Completing the square for H₄³⁺ as a trigonal pyramid

Nuclei 1–3 (charge 1) are at height z = 0, 1.2 from the z axis, at azimuths 0°, 120° and 240°; nucleus 4 (charge 1) is at (0,0,2). They are held fixed. An electron in ℝ³, at distances r₁, …, r₄ from them, has H = −½Δ − 1/r₁ − 1/r₂ − 1/r₃ − 1/r₄ in atomic units. We bound its ground energy E from below by an inequality that holds point by point.

Bounds are rounded outwards (lower ones down, upper ones up), and the proved floor on W also leaves a small margin. Gaps, and the percentages of them closed, come from the printed numbers.

For any real vector field F, ‖∇ψ + Fψ‖² ≥ 0 shows that E is at least the infimum of W = V + ½div F − ½|F|², V being H's potential. With unit vectors uᵢ pointing away from the nuclei, div uᵢ = 2/rᵢ. So F = u₁ + u₂ + u₃ + u₄ cancels V exactly, but reaches |F| = 4 far away and proves only E ≥ −8.

The point group C₃v makes the sites within {1–3} equivalent. The distances are
site | to 1 | to 2 | to 3 | to 4
1 | 0 | 2.08 | 2.08 | 2.33
4 | 2.33 | 2.33 | 2.33 | 0

Keep those cusps but let F = Σ fᵢuᵢ weaken with tᵢ = rᵢ/(rᵢ + 2). Then V + ½div F = Σ [(fᵢ − Zᵢ)/rᵢ + ½uᵢ·∇fᵢ], Zᵢ being the charges. Tuning the coefficients, and then searching among round ones nearby, gives
f₁ = 1 − 1.7t₁ − 2.1t₁² + 1.2t₁(t₂+t₃) + 1.1t₁t₄,
f₄ = 1 − 1.3t₄ − 1.8t₄² + 0.7t₄(t₁+t₂+t₃),
and the others by symmetry. Far away every t is 1, so Σ fᵢ = 3×0.7 + 0 = 2.1 and W = −2.205. At some nearer points, in floating point, with W from the two rounded columns before it:
point | all tᵢ | all fᵢ | V + ½div F | ½F² | W
centroid | 0.39 0.39 0.39 0.43 | 0.56 0.56 0.56 0.47 | −2.208 | 0.017 | −2.225
midway 1–2 | 0.34 0.34 0.47 0.51 | 0.70 0.70 0.38 0.28 | −1.985 | 0.141 | −2.126
midway 1–4 | 0.37 0.48 0.48 0.37 | 0.67 0.38 0.38 0.62 | −1.951 | 0.202 | −2.153
2 beyond 1, seen from the centroid | 0.50 0.66 0.66 0.67 | 0.79 0.37 0.37 0.17 | −0.665 | 1.359 | −2.024
2 beyond 4, seen from the centroid | 0.68 0.68 0.68 0.50 | 0.36 0.36 0.36 0.61 | −0.674 | 1.350 | −2.024
At a nucleus W stays finite, but can depend on the direction of approach: −2.01 ± 0.13 at 1 and −2.09 ± 0.06 at 4. The lowest value that a search finds is −2.2814, at the distances 1.5, 1.5, 1.5, 3.0 from the nuclei. Points prove nothing between them, so interval arithmetic covers space, up to symmetry, with about 60000 boxes, and proves W ≥ −2.283 in all of them and beyond. Hence E ≥ −2.283.

W is concave in the coefficients, so tuning them is a convex problem. The proved floors below come from unrounded coefficients, tuned with a penalty on their size and a margin far away to spare boxes; the last column is the optimum without those, on sample points and uncertified. If ten million boxes give no proof, the penalty is raised, and the table counts only the last try. Gaps are measured from the top of −2.1898 ≤ E ≤ −2.1885, which 17 Sturmian shells give in 2.5 s.
terms in fᵢ | coefficients | E ≥ | gap/(−E) | boxes | time | optimum
tᵢ | 2 | −3.61 | 65% | 2000 | 0.8 s | −3.59
up to tᵢ² | 4 | −3.52 | 61% | 2000 | 0.3 s | −3.48
up to tᵢ⁴ | 8 | −2.51 | 15% | 20000 | 0.4 s | −2.49
up to tᵢ², tᵢtⱼ | 7 | −2.271 | 3.8% | 60000 | 1.1 s | −2.265
up to tᵢ³, tᵢtⱼ | 9 | −2.253 | 2.9% | 80000 | 1.4 s | −2.250
up to tᵢ⁴, tᵢtⱼ, tᵢ²tⱼ, tᵢtⱼ² | 17 | −2.232 | 2.0% | 500000 | 3.3 s | −2.229

From the optimum −3.48, two more powers of tᵢ close 77% of the gap, and the products tᵢtⱼ instead close 94%. In the second row, 72% of the optimum's Lagrange multipliers sit within 0.1 of {1–3}, where W swings over −2.69 ± 0.78 with the direction. With the products that swing is ± 0.10. Leaving out one product and its symmetric partners lowers the optimum −2.265 to −2.665 for t₁t₄ (2.33 apart) and −2.458 for t₁t₂ (2.08 apart).